Bounds on the lowest ²Σu⁺ and ⁴Σu⁺ levels of Li₂H₂⁵⁺ (line with spacings R, 2R/3 and R, R = 1.25 bohr)

Three electrons move in the continuum around fixed nuclei: Li(1), H(1), H(2) and Li(2) lie on a line in that order, with spacings R, 2R/3 and R, where R = 1.25. In atomic units Ĥ = h₁ + h₂ + h₃ + 1/r₁₂ + 1/r₁₃ + 1/r₂₃, with h = −∇²/2 − 3/r_Li(1) − 1/r_H(1) − 1/r_H(2) − 3/r_Li(2). Energies omit the nuclear repulsion, 1/0.8333 + 2·3/1.25 + 2·3/2.0833 + 9/3.3333 ≈ 11.580. The point group is D∞h, of whose rotations about the z axis only multiples of 45° are used to sort the states. In each of the sectors ²Σu⁺ (transforming like z) and ⁴Σu⁺, the levels are E₀ ≤ E₁ ≤ …, with each multiplet counted once. Enclose E₀.

Bounds are rounded outwards (lower ones and ρ down, upper ones up). Percentage gaps come from the printed numbers.

The simplest bound unites the centres. With the hydrogen-like g_A = −∇²/2 − 8/r_A, h = (3/8)g_Li(1) + (1/8)g_H(1) + (1/8)g_H(2) + (3/8)g_Li(2), so dropping the repulsion and filling each g's shells gives at least −72 for doublets (1s² 2s) and −48 for quartets (1s 2s 2p). The states of h below −1.62 are counted by the eigenvalues above 1 of its Birman–Schwinger kernel. Expanding that in 2024 Sturmians, with a bound on the rest, shows that eigenvalue number 25 is at most 0.974, so there are only 24: 6×σg + 4×σu + 3×πu + 2×πg + δg + δu. Gaussian orbitals |i⟩ approximate those, and 2×σu + 2×πu + πg + 2×σg more allow for correlation. Bounds on their residuals prove h ≥ Σ eᵢ|i⟩⟨i| − 1.62(1 − P), where P projects on all 34. These are the main ones used below, with their radius about the centre of charge, their mean inverse distance from each kind of centre (which shows where they sit) and their e:

orbital | √⟨r²⟩ | ⟨1/r_Li(1)⟩ | ⟨1/r_H(1)⟩ | e
1σg | 1.68 | 1.59 | 0.71 | −6.746
1σu | 1.70 | 1.64 | 0.67 | −6.716
2σg | 1.04 | 0.73 | 1.43 | −4.862
1πu | 1.68 | 0.56 | 0.72 | −3.378
2σu | 1.5 | 0.79 | 1.05 | −3.373
1πg | 2.0 | 0.62 | 0.58 | −2.969
3σg | 2.3 | 0.51 | 0.56 | −2.790
4σg | 2.7 | 0.52 | 0.56 | −2.338
1δg | 2.3 | 0.41 | 0.50 | −2.230
5σg | 2.4 | 0.59 | 0.55 | −1.719

Without repulsion a configuration has its bare energy, the sum of its e. Bazley's projection restores part of the repulsion: by Cauchy–Schwarz, 1/r₁₂ is at least the operator that is (Q r₁₂ Q)⁻¹ on a set Q of orbital pairs and 0 elsewhere. One use of it is to split Ĥ into pairs, as half the sum of hᵢ + hⱼ + 2/rᵢⱼ. Each term is then above −12.829 (³Σu⁺) as a triplet and −12.830 (¹Σg⁺) as a singlet. That gives (3/4)(−12.829 − 12.830) ≥ −19.245 for doublets, which have on average 3/2 pairs of each kind, and (3/2)(−12.829) ≥ −19.244 for quartets, whose three pairs are all triplets. With the three projected repulsions kept together, a state with an electron outside P is only known to lie above the other two electrons' bound plus that electron's −1.62. That is a ceiling on the bounds, at −13.145 − 1.62 = −14.765 for doublets and −13.145 − 1.62 = −14.765 for quartets. With all pairs in Q, the sectors with the lowest bounds are:

sector | lowest configuration | bare | configurations | E₀ ≥
²Σu⁺ | (1σg)² 1σu | −6.746 − 6.746 − 6.716 = −20.208 | 990 | −18.080
²Σg⁺ | 1σg (1σu)² | −6.746 − 6.716 − 6.716 = −20.178 | 1000 | −18.018
²Πu | (1σg)² 1πu | −6.746 − 6.746 − 3.378 = −16.870 | 1304 | −15.480
²Πg | 1σg 1σu 1πu | −6.746 − 6.716 − 3.378 = −16.840 | 1288 | −15.455
²Δg | (1σg)² 1δg | −6.746 − 6.746 − 2.230 = −15.722 | 781 | ceiling
⁴Σu⁺ | 1σg 1σu 2σg | −6.746 − 6.716 − 4.862 = −18.324 | 422 | −16.826
⁴Πg | 1σg 1σu 1πu | −6.746 − 6.716 − 3.378 = −16.840 | 611 | −15.490
⁴Σg⁺ | 1σg 1σu 2σu | −6.746 − 6.716 − 3.373 = −16.835 | 404 | −15.312
⁴Πu | 1σg 1σu 1πg | −6.746 − 6.716 − 2.969 = −16.431 | 597 | −15.067
⁴Δu | 1σg 1σu 1δg | −6.746 − 6.716 − 2.230 = −15.692 | 354 | ceiling

The next bare energies in ²Σu⁺ are 1σg 1σu 2σg at −18.324, (1σg)² 2σu at −16.865 and (1σu)² 2σu at −16.805. The next bare energies in ⁴Σu⁺ are 1σg 1σu 3σg at −16.252, 1σg 1σu 4σg at −15.800 and 1σg 1σu 5σg at −15.181. With Q limited to pairs of the lowest orbitals (47 s in all), the ceiling and the first two levels' bounds are:

orbitals | ²Σu⁺ ceiling | E₀ ≥ | E₁ ≥ | ⁴Σu⁺ ceiling | E₀ ≥ | E₁ ≥
2 | −14.773 | −18.269 | −18.016 | −14.773 | −18.016 | −15.944
3 | −14.769 | −18.244 | −16.864 | −14.768 | −16.947 | −15.939
5 | −14.769 | −18.243 | −16.863 | −14.768 | −16.947 | −15.939
8 | −14.768 | −18.219 | −16.733 | −14.767 | −16.866 | −15.938
11 | −14.767 | −18.189 | −16.724 | −14.766 | −16.856 | −15.100
19 | −14.767 | −18.186 | −16.722 | −14.766 | −16.855 | −15.098
24 | −14.766 | −18.177 | −16.707 | −14.765 | −16.846 | −15.089
29 | −14.766 | −18.152 | −16.699 | −14.765 | −16.841 | −15.081
34 | −14.765 | −18.080 | −16.666 | −14.765 | −16.826 | −15.066

For a normalized ψ of K symmetrized correlated Gaussians, λ = ⟨Ĥ⟩ is an upper bound and r = (Ĥ − λ)ψ is the residual. If λ < ρ ≤ E₁, then (Ĥ − E₀)(Ĥ − ρ) ≥ 0, which gives Temple's E₀ ≥ λ − ‖r‖²/(ρ − λ). Even with half its kinetic energy, h is certified to stay above −14. So with T the electrons' kinetic energy and any s > 0, Ĥ + c ≥ (T + s)/2 for c = 42 + s/2. Dividing the product by Ĥ + c discounts the residual's short wavelengths, and gives the weighted bound E₀ ≥ λ − μ(ρ + c)/(ρ − λ) for a certified μ ≥ 2⟨r|(T + s)⁻¹|r⟩. Both norms are rounded up far enough to cover the rounding of λ.

²Σu⁺ has ρ = −16.666, s = 10 and c = 47:

K | λ | ‖r‖² | μ | Temple's bound | weighted bound | seconds
2 | −16.955 | 60.3 | 1.33 | −225.7 | −156.555 | 0.2
4 | −17.593 | 51.3 | 0.485 | −73.0 | −33.464 | 0.4
8 | −17.810 | 38.0 | 0.207 | −51.1 | −23.299 | 0.9
16 | −17.894 | 25.6 | 0.0757 | −38.8 | −19.764 | 2.2
32 | −17.928 | 14.7 | 0.0233 | −29.6 | −18.489 | 6.2
64 | −17.937 | 7.64 | 0.00578 | −23.95 | −18.075 | 22
128 | −17.9399 | 3.83 | 0.00116 | −20.95 | −17.9676 | 91

In the last row ρ − λ = 1.2739, so the weighted bound subtracts 0.00116·30.334/1.2739 ≤ 0.0277.

⁴Σu⁺ has ρ = −15.066, s = 10 and c = 47:

K | λ | ‖r‖² | μ | Temple's bound | weighted bound | seconds
2 | −16.477 | 46.2 | 0.477 | −49.3 | −27.273 | 0.2
4 | −16.666 | 30.2 | 0.190 | −35.6 | −20.459 | 0.4
8 | −16.748 | 22.3 | 0.0836 | −30.1 | −18.336 | 1
16 | −16.788 | 14.7 | 0.0305 | −25.33 | −17.354 | 2.4
32 | −16.800 | 8.43 | 0.00913 | −21.67 | −16.969 | 6.9
64 | −16.8044 | 3.47 | 0.00201 | −18.81 | −16.8414 | 26
128 | −16.80520 | 2.20 | 0.000376 | −18.08 | −16.81211 | 92

In the last row ρ − λ = 1.73920, so the weighted bound subtracts 0.000376·31.934/1.73920 ≤ 0.00691.

Here are the lower bounds together. In brackets is each one's gap to the best upper bound, relative to the ionization energy (the ion's ground energy, from a separate trial function, less this level's upper bound: −13.142 + 17.939 = 4.797 for ²Σu⁺) and the mean electron repulsion (1.498 for ⁴Σu⁺).

method | ²Σu⁺ | ⁴Σu⁺
united centres | −72 (1127%) | −48 (2082%)
bare | −20.208 (47%) | −18.324 (101%)
pairs | −19.245 (27%) | −19.244 (163%)
Bazley, 34 orbitals | −18.080 (2.9%) | −16.826 (1.4%)
Temple | −20.95 (63%) | −18.08 (85%)
weighted | −17.9676 (0.58%) | −16.81211 (0.46%)
E₀ ∈ | [−17.9676, −17.9399] | [−16.81211, −16.80520]

⁴Σu⁺ − ²Σu⁺ is in [1.12779, 1.16240], and the first row whose bound on ⁴Σu⁺ proves that order is "Bazley, 34 orbitals". Adding 11.58 for the centres puts ²Σu⁺ above −6.388, at least 5.334 above separated ground-state Li⁺ + Li²⁺ + H⁺ + H⁺ (at most −(3 − 5/16)² − 9/2 ≤ −11.722, by a screened 1s² trial function). Adding 11.58 for the centres puts ⁴Σu⁺ above −5.233, at least 4.267 above separated ground-state Li²⁺ + Li²⁺ + H + H⁺ (−9/2 − 9/2 − 1/2 = −9.5). With only ²Σg⁺ ≥ −18.018 from Bazley's projection, this does not prove ²Σu⁺ to be the lowest doublet. The lowest quartet is ⁴Σu⁺, as the same methods give ⁴Πg ≥ −15.490, ⁴Σg⁺ ≥ −15.312, ⁴Πu ≥ −15.067 and at least −14.765 in every other sector. The last trial functions have these means, which are not bounds (Σ runs over the electrons or their pairs, and equivalent centres are averaged):

state | kinetic energy | r₁₂ | Σ1/rᵢⱼ | Σ1/r_Li(1) | Σ1/r_H(1)
²Σu⁺ | 11.187 | 2.43 | 2.089 | 4.476 | 2.179
⁴Σu⁺ | 10.906 | 2.38 | 1.498 | 3.947 | 2.764